Critical couplings of the finite-range well 1 − r + r², from Birman–Schwinger traces

In the continuum in three dimensions, H = −∇² − g v(r) (ħ = 1, mass ½), with v(r) = 1 − r + r² for r < 1 and v = 0 beyond. Bound states with ℓ = 0 appear at couplings g₁ < g₂ < …. Bound the first two from the sums Tₙ = Σⱼ gⱼ⁻ⁿ, then repeat for ℓ = 1 and for ℓ = 2.

Bounds are rounded outwards (lower ones down, upper ones up). Percentages come from the printed numbers.

At zero energy the radial function is f, with f″ + 2f′/r = −g v f and f(0) = 1. It joins 1/r at r = 1 when the Jost function D(g) = f(1) + f′(1) vanishes. In f = Σ(−g)ⁿfₙ, with f₀ = 1, the step from v fₙ to fₙ₊₁ turns r^p into r^(p+2)/((p + 2)(p + 3)). With D = Σ(−g)ⁿdₙ, so that dₙ₊₁ = ∫₀¹ r v fₙ dr:

v f₀ = 1 − r + r²
f₁ = r²/6 − r³/12 + r⁴/20
d₁ = 1/2 − 1/3 + 1/4 = 5/12 ≈ 0.4166667
v f₁ = r²/6 − r³/4 + 3r⁴/10 − 2r⁵/15 + r⁶/20
f₂ = r⁴/120 − r⁵/120 + r⁶/140 − r⁷/420 + r⁸/1440
d₂ = 1/24 − 1/20 + 1/20 − 2/105 + 1/160 = 97/3360 ≈ 0.02886905
v f₂ = r⁴/120 − r⁵/60 + r⁶/42 − r⁷/56 + 103r⁸/10080 − 31r⁹/10080 + r¹⁰/1440
f₃ = r⁶/5040 − r⁷/3360 + r⁸/3024 − r⁹/5040 + 103r¹⁰/1108800 − 31r¹¹/1330560 + r¹²/224640
d₃ = 1/720 − 1/420 + 1/336 − 1/504 + 103/100800 − 31/110880 + 1/17280 = 5323/6652800 ≈ 0.0008001142
d₄ = 69049/5811886080

Decimals are shown rounded, and later steps use unrounded values. D is the determinant Π(1 − g/gⱼ) of a positive kernel, so T₁ = d₁, T₂ = d₁T₁ − 2d₂, and so on by Newton's identities:

T₂ = 25/144 − 97/1680 = 73/630 ≈ 0.1158730
T₃ = 73/1512 − 97/8064 + 5323/2217600 = 32143/831600 ≈ 0.03865200
T₄ = 32143/1995840 − 7081/2116800 + 5323/15966720 − 69049/1452971520 = 5923453/454053600 ≈ 0.01304571

Positivity means Tₙ^(−1/n) < g₁ < Tₙ₋₁/Tₙ. By Bonferroni's inequalities, the first zero of D cut off at order n is a lower bound for odd n and an upper one for even n. A validated node count gives 2.9590318 < g₁ < 2.9590319, and brackets give each printed bound's relative error, from the middle of that interval.

n | Tₙ^(−1/n) | Tₙ₋₁/Tₙ | zero at order n
1 | 2.40 (19%) | none | 2.40 (19%)
2 | 2.937 (0.74%) | 3.60 (22%) | 3.041 (2.8%)
3 | 2.9576 (0.048%) | 2.998 (1.3%) | 2.9557 (0.11%)
4 | 2.95891 (0.0041%) | 2.9629 (0.13%) | 2.959124 (0.0031%)

Four traces also define a 2×2 Ritz problem, (T₁ − gT₂)(T₃ − gT₄) = (T₂ − gT₃)², or g² − 54.16115g + 151.5872 = 0. Its roots G₁ ≈ 2.9607 and G₂ ≈ 51.2005 give g₁ ≤ 2.9607, 2.3 times closer than T₃/T₄, and g₂ ≤ 51.3. Taking G₂⁻⁴ ≈ 1.46×10⁻⁷ out of T₄ raises that trace's bound from 2.958918 to g₁ ≥ 2.958927, which removes 7.9% of its error. Taking G₁⁻² ≈ 0.11408 out of T₂ gives g₂ ≥ 23.6, which is 12% below the node count's g₂ ≈ 26.735.

For ℓ = 1, the divisor is (p + 2)(p + 5) and D = f(1) + f′(1)/3:
v f₀ = 1 − r + r²
f₁ = r²/10 − r³/18 + r⁴/28
d₁ = 1/6 − 1/9 + 1/12 = 5/36 ≈ 0.1388889
v f₁ = r²/10 − 7r³/45 + 241r⁴/1260 − 23r⁵/252 + r⁶/28
f₂ = r⁴/280 − 7r⁵/1800 + 241r⁶/68040 − 23r⁷/17640 + r⁸/2464
d₂ = 1/120 − 7/675 + 241/22680 − 23/5292 + 1/672 = 18197/3175200 ≈ 0.005730978
d₃ ≈ 0.0001126027, d₄ ≈ 1.291975×10⁻⁶
T₂ = 25/1296 − 18197/1587600 = 3107/396900 ≈ 0.007828168
T₃ = 3107/2857680 − 18197/22861440 + 14016841/41493513600 ≈ 0.0006290845
T₄ ≈ 0.00008737285 − 0.00004486306 + 0.00001563926 − 5.167902×10⁻⁶ ≈ 0.00005298115
Then g² − 128.1140g + 1373.438 = 0, so 11.721 ≤ g₁ ≤ 11.809 and, from T₂, 39.0 ≤ g₂ ≤ 116.4.

For ℓ = 2, the divisor is (p + 2)(p + 7) and D = f(1) + f′(1)/5:
v f₀ = 1 − r + r²
f₁ = r²/14 − r³/24 + r⁴/36
d₁ = 1/10 − 1/15 + 1/20 = 1/12 ≈ 0.08333333
v f₁ = r²/14 − 19r³/168 + 71r⁴/504 − 5r⁵/72 + r⁶/36
f₂ = r⁴/504 − 19r⁵/8400 + 71r⁶/33264 − 5r⁷/6048 + r⁸/3744
d₂ = 1/280 − 19/4200 + 71/15120 − 1/504 + 1/1440 = 53/21600 ≈ 0.002453704
v f₂ = r⁴/504 − 107r⁵/25200 + 379r⁶/59400 − 1241r⁷/237600 + 349r⁸/108108 − 43r⁹/39312 + r¹⁰/3744
f₃ = r⁶/33264 − 107r⁷/2116800 + 379r⁸/6177600 − 1241r⁹/29937600 + 349r¹⁰/16216200 − 43r¹¹/6918912 + r¹²/763776
d₃ = 18523/495331200 ≈ 0.00003739518
d₄ ≈ 3.498517×10⁻⁷
T₂ = 1/144 − 53/10800 = 11/5400 ≈ 0.002037037
T₃ = 11/64800 − 53/259200 + 18523/165110400 = 1279/16511040 ≈ 0.00007746332
T₄ ≈ 6.455277×10⁻⁶ − 4.998285×10⁻⁶ + 3.116265×10⁻⁶ − 1.399407×10⁻⁶ ≈ 3.173850×10⁻⁶
Then g² − 229.6010g + 4961.992 = 0, so 23.693 ≤ g₁ ≤ 24.16 and, from T₂, 55.6 ≤ g₂ ≤ 206.

In these two cases node counts give g₁ ≈ 11.732 and 23.760, and g₂ ≈ 48.518 and 73.793, so g₂/g₁ goes from 9.04 to 4.14 and 3.11. Bargmann's 1/T₁ now falls short of g₁ by 39% and 49%, and T₂^(−1/2) by 3.7% and 6.7%. These intervals don't order the second ℓ = 0 level and the first ℓ = 2 level, which the node count puts at g ≈ 26.735 and 23.760.